A one-dimensional cluster ABC with contact forces

The real line holds one particle A of mass 1, one particle B of mass 4 and one particle C of mass 1. H = Σpᵢ²/2mᵢ + Σgᵢⱼδ(xᵢ − xⱼ) over three pairs (ħ = 1), where g(AB) = −1, g(AC) = 1 and g(BC) = −3. Is ABC stable, and where is the bottom E of its spectrum?

Decimal bounds, including those on the margin of stability, are rounded outwards (lower ones down, upper ones up). Percentages come from the printed bounds.

A pair of reduced mass μ has the cusp exp(−κ|x|), with κ = −μg: κ(AB) = 1 × 4/5 = 4/5, κ(AC) = −1 × 1/2 = −1/2 and κ(BC) = 3 × 4/5 = 12/5. So AB is bound at −½ × 4/5 × 1 = −2/5 and BC is bound at −½ × 12/5 × 3 = −18/5.

Hall–Post: the internal kinetic energy is the sum of the pairs' relative ones with weights (mᵢ + mⱼ)/6, and each weight divides that pair's energy. Dropping the AC repulsion leaves E ≥ −(2/5)/(5/6) − (18/5)/(5/6) = −24/5 = −4.8000.

Barta: E is at least the least Hψ/ψ of any positive ψ. The product ψ of the three cusps cancels every δ, and decays in each gap at the rate a = Σκ of the pairs spanning it. With vᵢ = −∂ᵢ ln ψ/mᵢ, the three orderings up to reflection have
ordering | a | v | Hψ/ψ = −Σ½mv² | probability
ABC | 3/10, 19/10 | −3/10, −2/5, 19/10 | −9/200 − 8/25 − 361/200 = −217/100 | 16/27
ACB | 3/10, 16/5 | −3/10, −29/10, 4/5 | −9/200 − 841/200 − 32/25 = −553/100 | 19/54
BAC | 16/5, 19/10 | −4/5, 13/10, 19/10 | −32/25 − 169/200 − 361/200 = −393/100 | 1/18
The least value, in ACB, proves E ≥ −553/100 = −5.5300. The probabilities go as 1/Πa, and averaging gives E ≤ −69/20 = −3.4500.

The v need not be a gradient. Squaring ∂ᵢ + mᵢvᵢ proves E ≥ −max Σ½mv² whenever the separation speeds of two neighbours, before and after their exchange, add up to at least −2g: 2 for AB, −2 for AC and 6 for BC. The optimum rounds to this, with v reversed and negated in mirror images.
ordering | v | Σ½mv²
ABC | −0.31, −0.54, 2.45 | 3.6325
ACB | −0.17, −2.37, 0.64 | 3.6421
BAC | −0.78, 1.45, 1.65 | 3.6293
In ABC, for instance, AB has −0.23 + 2.23 = 2 with BAC and BC has 2.99 + 3.01 = 6 with ACB. Hence E ≥ −3.6421.

For an upper bound, let the rate in a gap depend freely on the two groups that it separates: a = 0.01 for A–BC, 2.4 for B–AC and 2.4 for C–AB.
ordering | probability, rounded to sum to 1 | v | Σ½mv² | contacts Σga
ABC | 0.4990 | −0.01, −0.5975, 2.4 | 3.594 | −0.01 − 7.2 = −7.21
ACB | 0.4990 | −0.01, −2.39, 0.6 | 3.576 | 0.01 − 7.2 = −7.19
BAC | 0.0020 | −0.6, 0, 2.4 | 3.600 | −2.4 + 2.4 = 0
The unrounded entries give E ≤ −3.5999, and sums of 3, 8 and 24 such functions give −3.6014, −3.6086 and −3.6145 (0.33 s).

Against E ≤ −3.6145, relative gaps are 33% for Hall–Post, 53% for Barta and 0.62% for the unrounded v, whose bound is −3.6368 (6 ms). Dropping the AC repulsion lowers that to −4.015. Uncertified, the optimum's multipliers (and the trial state) give probability 0.484 (0.500) to ABC, 0.468 (0.467) to ACB and 0.048 (0.033) to BAC, while ⟨δ⟩ is 0.30 (0.20) for AB, 0.16 (0.14) for AC and 2.38 (2.39) for BC.

Thresholds are −18/5 for A + BC, −2/5 for C + AB and 0 for B + AC. So ABC is stable, by at least 0.0145 and at most 0.0368, against A + BC.